Bounds on ground-state correlations in the Hubbard model on the chain at n = 1

Spin-½ electrons move on an infinite one-dimensional lattice. The bonds are j–(j+1). Each site has two bonds.

  H = −Σ_bonds t T_ij + Σ_sites (U/2) q_i²,

with T_ij = Σ_σ (c†_iσ c_jσ + h.c.) and q_i = n_i − 1. Here t = 1 and U = 4. There is n = 1 electron per site, and e is the ground-state energy per site. What can be proved about ⟨q_0²⟩ and ⟨S_0·S_1⟩, with S_i the spin at i, and about other local means, in any ground state averaged over the translations and point symmetries of H?

Bounds and proved ranges are rounded outwards (lower ends down, upper ends up). Percentages and ratios come from the printed numbers.

Averaging also over spin rotations and the particle–hole symmetry changes none of the means bounded here. The state's expectation values (moments) have the given density, and obey four more kinds of constraint. Minimizing and maximizing a mean over all symmetric moments that do so is a semidefinite program, whose dual certifies the range.

Positivity: ⟨O†O⟩ ≥ 0 for every O on one bond, and for all linear combinations of the following. Operators are taken from windows: those of radius 0 to 7, counted in bonds, around the sites 0 1 2 3 4 hold 5, 7, 9, 11, 13, 15, 17 and 19 sites. The largest supplies c_i; b_i. That of radius 6 supplies S_i; {n_i, n_i²}; c_i c_i; c†_i c_j; c_i c_j; q_i c_j; S_i c_j; c†_i c_j c_j; S_i S_j. Here a pair i, j is a bond; b_iσ = (2n_i,−σ − 1)c_iσ. Adjoints and all spin components are included. Positivity is also imposed for all O on the sites 0 1 2 3. These involve 743 moments and give e ≥ −0.5932.

Energy: a ground state lies below every trial state. Uncorrelated sites, filled at random so as to minimize just the on-site terms, have energy 0. A Hartree–Fock state in a doubled cell (local spins up to 0.38, hardly any net spin) gives e ≤ −0.4691. Matrix-product states of bond dimension 16, 40 and 100 give e ≤ −0.5720, −0.5735 and −0.5737. So the moments' energy is held below −0.5737.

Stationarity: ⟨[H, O]⟩ = 0 for every number-conserving O. A search among O of low degree gave eleven independent equations with no new moments, raising the bound to −0.5930. An example follows. We write P_ij = c†_i↑ c†_i↓ c_j↓ c_j↑ + h.c., X_ij = Σ_σ (c†_iσ c_jσ + h.c.)(n_i,−σ − ½), Y_ij = Σ_σ (c†_iσ c_jσ + h.c.)(n_i,−σ − n_j,−σ)², S_ij = ½ c†_i σ c_j + h.c. (σ being the Pauli matrices) and R_kij = c†_k↑ c†_k↓ (c_i↓ c_j↑ + c_j↓ c_i↑) + h.c.
O = Σ_σ (n_i,−σ − ½) c†_iσ c_jσ − h.c., with i = 2, j = 1, gives after merging equivalent terms
  −1 + 2⟨q_1²⟩ − ⟨q_1 q_2⟩ + 4⟨S_1·S_2⟩ + 2⟨P_12⟩ + 2⟨Y_12⟩ + ⟨X_02⟩ − 0.5⟨q_2 T_13⟩ + 2⟨S_2·S_13⟩ + ⟨R_213⟩ = 0.
From the best trial state's unrounded means these terms are about −1.00, 0.40, 0.09, −1.28, 0.17, 1.67, 0.05, 0.09, −0.37 and 0.18, which cancel to two decimals. Without stationarity, the moments found at the lowest and highest ⟨q_0²⟩ make it −0.53 and 0.47.

Stability: the state is a ground state of H − μN for some chemical potential μ, so ⟨O†[H − μN, O]⟩ ≥ 0. This is imposed for linear combinations of one-site operators from the window of radius 6. Particle–hole symmetry allows μ = 0, so they may add or remove particles. For Hermitian O it is the sum rule ⟨[O, [H, O]]⟩ ≥ 0:
  O = q_0 gives 2⟨T_01⟩ ≥ 0.

The table has the proved ranges as constraints are added, and then as some are weakened again.
constraints | ⟨q_0²⟩ | ⟨S_0·S_1⟩ | seconds
single bonds and energy | 0.024 to 0.661 | −0.732 to −0.096 | <0.1
positivity and energy | 0.141 to 0.273 | −0.364 to −0.274 | 7
+ stationarity | 0.181 to 0.242 | −0.342 to −0.286 | 6
+ stability | 0.181 to 0.242 | −0.342 to −0.286 | 5
all four, with the mean-field ceiling −0.4691 | 0.136 to 0.307 | −0.363 to −0.181 | 5
no energy ceiling | 0.000 to 0.307 | −0.363 to 0.250 | 4
no energy ceiling and no stability | 0.000 to 1.000 | −0.364 to 0.250 | 3
For ⟨q_0²⟩, stationarity narrows the range by 54%. With no ceiling it is 5.0 times as wide, and there stability cuts 69% of the range. For ⟨S_0·S_1⟩, stationarity narrows the range by 38%. With no ceiling it is 11 times as wide.

With all constraints, the proved ranges are these, beside uncertified values.
mean | bonds apart | proved range | best trial state | mean field
⟨q_0²⟩ | 0 | 0.181 to 0.242 | 0.200 | 0.204
⟨T_01⟩ | 1 | 0.936 to 1.057 | 0.975 | 0.878
⟨T_03⟩ | 3 | −0.344 to −0.090 | −0.194 | −0.100
⟨S_0·S_1⟩ | 1 | −0.342 to −0.286 | −0.321 | −0.220
⟨S_0·S_2⟩ | 2 | 0.031 to 0.154 | 0.103 | 0.149
⟨S_0·S_3⟩ | 3 | −0.258 to 0.028 | −0.095 | −0.149
⟨S_0·S_4⟩ | 4 | −0.149 to 0.240 | 0.061 | 0.148
⟨q_0 q_1⟩ | 1 | −0.103 to −0.079 | −0.087 | −0.096
⟨q_0 q_2⟩ | 2 | −0.030 to 0.005 | −0.009 | −0.004
⟨q_0 q_3⟩ | 3 | −0.049 to 0.044 | −0.003 | −0.001
⟨q_0 q_4⟩ | 4 | −0.050 to 0.049 | −0.001 | −0.0002
⟨P_01⟩ | 1 | 0.081 to 0.098 | 0.087 | 0.096
⟨P_02⟩ | 2 | −0.026 to 0.003 | −0.009 | −0.004
⟨P_03⟩ | 3 | −0.039 to 0.047 | 0.003 | 0.001

The sign of the spin correlation is antiferromagnetic for ⟨S_0·S_1⟩, and ferromagnetic for ⟨S_0·S_2⟩, and left open for ⟨S_0·S_3⟩ and ⟨S_0·S_4⟩. The ranges exclude the mean-field value of ⟨T_01⟩ and ⟨S_0·S_1⟩. The energy itself is known to 3.4% of the 0.5737 gained over the uncorrelated sites: −0.5930 ≤ e ≤ −0.5737.